Bosons with frustrated hopping on the chain of linked triangles at filling 1/2

Each site of the infinite chain of linked triangles (each triangle has a base AA and a tip B, and a link joins each base to the next) holds any number of bosons, n = b†b. An A site (2/3 of all) has 1 tip bond, 1 base bond and 1 link bond, and a B site has 2 tip bonds.
H = Σ_tip K_ij + ½ Σ_base K_ij + ½ Σ_link K_ij + Σ u_i, with K_ij = b_i†b_j + h.c. and u = 3n(n − 1).
Bound e, the lowest energy per site at mean density ⟨n⟩ = 1/2.

Bounds and percentage ranges are rounded outwards (lower ends down, upper ends up). Gaps and other percentages come from the printed numbers.

Anderson's bound writes H as a sum of overlapping cluster Hamiltonians h, each at least its lowest level. Single bonds need no chemical potential here. Each h conserves N = Σ n, so small N can be diagonalized (levels at or near the minimum are rounded down, to certified floors). For the tail of large N, h is bounded by a sum of one-site floors, since ±K_ij ≤ n_i + n_j.
A tip bond, from A to B, has h = K₁₂ + ½u₁ + ½u₂. On |0, 2⟩, |1, 1⟩, |2, 0⟩ it is [3, √2, 0; √2, 0, √2; 0, √2, 3]. For N = 0…2 the lowest levels are 0, −1.0001, −1.0001. For whole n the floor is 1.5n² − 2.5n ≥ 2n − 3 on A and 1.5n² − 2.5n ≥ 2n − 3 on B, so h ≥ 2N − 6, which is at least 0 from N = 3 on.
A base bond has h = ½K₁₂ + ¼(u₁ + u₂). On |0, 2⟩, |1, 1⟩, |2, 0⟩ it is [3/2, ½√2, 0; ½√2, 0, ½√2; 0, ½√2, 3/2]. For N = 0…2 the lowest levels are 0, −0.5001, −0.5001. For whole n the floor is 0.75n² − 1.25n ≥ n − 1.5 on each end, so h ≥ N − 3, which is at least 0 from N = 3 on.
A link bond has the same h as a base bond.
So e ≥ 2/3 × (−1.0001) + 1/3 × (−0.5001) + 1/3 × (−0.5001) ≥ −1.001.

For the star of bonds around an A site, let h be 0.5u + 0.41n at the centre, plus 0.17u + 0.205n + 0.36K for its tip neighbour, plus 0.11u + 0.15n + 0.25K for its base neighbour, plus 0.11u + 0.15n + 0.25K for its link neighbour. For N = 0…5 the lowest levels are 0, −0.225, −0.2383, −0.116, 0.207, 0.825. For whole n the floor is 1.5n² − 1.95n ≥ 0.9n − 1.35 on the centre, 0.51n² − 0.665n ≥ 0.9n − 1.09 on one tip, 0.33n² − 0.43n ≥ 0.9n − 1.34 on one tip and 0.33n² − 0.43n ≥ 0.9n − 1.34 on one tip, so h ≥ 0.9N − 5.12, which is at least 0.28 from N = 6 on.
For the star of bonds around a B site, let h be 0.66u + 0.59n at the centre, plus the mean of 0.56u + 0.58n + 1.28K over its 2 tip neighbours. For N = 0…3 the lowest levels are 0, −0.477, −0.4818, 0.02. For whole n the floor is 1.98n² − 2.67n ≥ 1.32n − 2.01 on the centre and 0.84n² − 1.19n ≥ 1.32n − 1.67 on each of 2 tips, so h ≥ 1.32N − 5.35, which is at least −0.07 from N = 4 on.
The stars add up to H with u replaced by u + n, so e ≥ −0.5 + 2/3 × (−0.2383) + 1/3 × (−0.4818) ≥ −0.820.

Trial states bound e from above. The best Gutzwiller product of one-site states that was found has probabilities P(0), P(1), … ≈ 0.539, 0.453, 0.008, <0.001, … with |⟨b⟩| = 0.58 on A, and 0.462, 0.513, 0.025, <0.001, … with |⟨b⟩| = 0.65 on B; its phases are optimized over a 6-site cell. From its unrounded amplitudes, on-site energy 0.0822 and hopping −0.5019 give e ≤ −0.419. Products of clusters of 2 sites, holding 1/2 of the tip bonds and 1/2 of the link bonds, give −0.472. Matrix-product states of bond dimension 2, 4, 8 and 12 give −0.521, −0.529, −0.531 and −0.531.

In the table, a cluster's bonds first have equal weights within a class, each with its share of its ends. Then each u, n and bond gets its own weight. The chemical potential is optimized for every entry. Sectors up to the listed N (lower for a row's smaller clusters) are certified one by one. A double star is a bond and every bond that touches it. A star's rim is the bonds among its tips. 'With all neighbours' adds every adjacent site, and all bonds among them. An asterisk means that the tail's floor is reached, so a higher N could do better. Gaps from the reweighted bounds to −0.531 are relative to T = 0.579, the size of the hopping energy in the matrix-product state.
clusters | sites | N ≤ | states in the largest sector | e ≥ (equal) | e ≥ (reweighted) | gap | seconds
bonds | 2, 2, 2 | 24 | 25 | −1.001 | −1.001 | 81% | 0.9
pairs of adjacent bonds of one class + base bonds + link bonds | 3, 2, 2 | 5 | 21 | −0.886 | −0.874 | 59% | 0.3
triangles + link bonds | 3, 2 | 5 | 21 | −0.604 | −0.600 | 12% | 0.3
stars | 4, 3 | 6 | 84 | −0.820 | −0.819 | 50% | 0.7
stars with their rims | 4, 3 | 8 | 165 | −0.588 | −0.563* | 5.5% | 1
triangles with all neighbours | 5 | 8 | 495 | −0.550 | −0.547 | 2.8% | 1
double stars | 4, 5, 6 | 9 | 2002 | −0.682 | −0.547 | 2.8% | 11
bonds with all neighbours | 4, 5, 6 | 11 | 4368 | −0.565 | −0.547* | 2.8% | 83

For the bonds with all neighbours, leaving the weights of n, of u or of the bonds unoptimized gives −0.553, −0.554 or −0.560. With all weights free, also making equivalent sites agree on every P(n) up to n = 4 gives −0.546. Thus −0.546 ≤ e ≤ −0.531, and the Gutzwiller bound is too high by 19% to 22% of T.

With the hopping scaled by s, using reweighted triangles with all neighbours:
s | e ≥ | Gutzwiller e ≤ | its largest |⟨b⟩|
1/4 | −0.127 | −0.088 | 0.54
1/2 | −0.261 | −0.188 | 0.58
3/4 | −0.401 | −0.298 | 0.62
5/4 | −0.697 | −0.549 | 0.68
3/2 | −0.851 | −0.686 | 0.70
2 | −1.168 | −0.977 | 0.73
As e is concave in s, the true hopping energy at s = 1 is at least (−1.168 + 0.531)/1 = −0.637 and at most (−0.531 + 0.261)/0.5 = −0.54.